Quantum free energy of a sextic double well at T = 1

With ħ and Boltzmann's constant 1, H = p²/2 + V on the whole line, and V = (1/10)x⁶ − (1/2)x². Bound F = −T ln Z, where Z = tr e^(−H/T).

Bounds are rounded outwards (lower ones down, upper ones up), and the gaps between them come from the printed numbers, unless stated otherwise.

Take a Gaussian state centred at 0 with variances 3/5 in x and 6/5 in p. By Wick, ⟨x⁶⟩ = 81/25 and ⟨x²⟩ = 3/5, so ⟨H⟩ = 3/5 + 81/250 − 3/10 = 78/125. The variances' product is (n + ½)² = 18/25, and that Bose occupation n gives the entropy S = (n + 1)ln(n + 1) − n ln n ≈ 0.77059. Any state has ⟨H⟩ − TS ≥ F (Gibbs–Bogoliubov), so F ≤ −0.1465.

Oscillator states |n⟩ of frequency 4/3 have ⟨H⟩ ≈ 0.10547n³ + 0.15820n² + 0.50260n + 0.22493, whose lowest values are 0.225, 0.991, 2.707, 6.004, 11.517. By Peierls's inequality their Boltzmann factors sum to at most Z, so all those with n ≤ 39 together give F ≤ −0.2142.

From below, V = (1/3)x² − 25/27 + P with P = ((1/10)x² + 1/3)(x² − 5/3)² ≥ 0. Dropping P lowers every level, and leaves a harmonic well with floor −25/27 and ω² = 2/3. The floor plus T ln(2 sinh(ω/2T)), about −0.92593 − 0.17511, gives F ≥ −1.1011.

Golden–Thompson, tr e^(A+B) ≤ tr e^A e^B, puts F above its classical value: Z ≤ √(T/2π) ∫e^(−V/T). The first factor is 0.39894, and interval arithmetic puts the integral at most 4.1039, so F ≥ −0.4930. Keeping ω²x²/2 with the kinetic energy, for ω = 1, Mehler's kernel gives Z ≤ √(ω/(2π sinh(ω/T))) ∫exp((κx² − V)/T) with κ = ω²/2 − Tω tanh(ω/2T) ≈ 0.03788. The first factor is 0.36801, and with κ unrounded the integral is at most 4.2598, so F ≥ −0.4496.

Jensen's inequality for paths about their centroid (Feynman–Hibbs) smears V with variance 1/(12T) = 1/12 into (1/10)x⁶ + (1/8)x⁴ − (15/32)x² − 47/1152. The same formula then bounds Z from below, with an integral of at least 3.5198, so F ≤ −0.3394. Binding paths to their centroid with frequency ω = 2 (Feynman–Kleinert) cuts the variance to v = (T/ω²)(u coth u − 1) ≈ 0.07826, where u = ω/2T, and adds T ln(sinh u/u) − ω²v/2 ≈ 0.00492. The potential is then about 0.1x⁶ + 0.1174x⁴ − 0.4724x² − 0.03349. Unrounded, it gives an integral of at least 3.5343, so F ≤ −0.3435.

Another split, picked for its gap in a larger basis, is V = (127/40)x² − 343/40 + P with P = ((1/10)x² + 7/10)(x² − 7/2)². Now keep P, and let Π project on the harmonic well's lowest states. The levels of ΠHΠ bound F from above. Replacing P by the smaller PΠ(ΠPΠ)⁻¹ΠP (Bazley–Fox) bounds it from below, and changes only finitely many harmonic levels, so the rest sum exactly. Gaps are relative to the estimated mean energy above V's minimum, Δ ≈ 0.969.
states | F ≥ | F ≤ | gap/Δ | time
2 | −2.645 | 0.264 | 300% | <0.01 s
4 | −0.490 | −0.224 | 27% | <0.01 s
6 | −0.358 | −0.344 | 1.4% | <0.01 s
8 | −0.3555 | −0.3486 | 0.71% | <0.01 s
12 | −0.35367 | −0.35335 | 0.033% | <0.01 s
16 | −0.353601 | −0.353583 | 0.0019% | <0.01 s
24 | −0.3535976 | −0.3535975 | 1.0×10⁻⁵% | <0.01 s
With 8 states the first levels lie in [0.113, 0.117], [0.868, 0.873], [2.33, 2.38], [4.17, 4.24], [6.28, 6.47]. With the first split, 12 states would leave an unrounded gap of 2.9% of Δ. That split's harmonic bound beats the first row's lower bound.

These are the bounds on F over a range of temperatures, with each simple method's parameters chosen anew.
T | harmonic: F ≥ | classical: F ≥ | Mehler: F ≥ | 24 states | Gaussian: F ≤ | Peierls: F ≤ | Hibbs: F ≤ | Kleinert: F ≤
4 | −6.379 | −4.613 | −4.581 | [−4.533, −4.531] | −3.904 | −4.211 | −4.530 | −4.531
2 | −2.591 | −1.573 | −1.536 | [−1.468, −1.467] | −1.110 | −1.265 | −1.463 | −1.464
1 | −1.102 | −0.493 | −0.450 | [−0.354, −0.353] | −0.146 | −0.214 | −0.339 | −0.343
1/2 | −0.563 | −0.174 | −0.130 | [0.009, 0.010] | 0.131 | 0.113 | 0.050 | 0.037
1/4 | −0.387 | −0.132 | −0.088 | [0.102, 0.103] | 0.185 | 0.183 | 0.195 | 0.154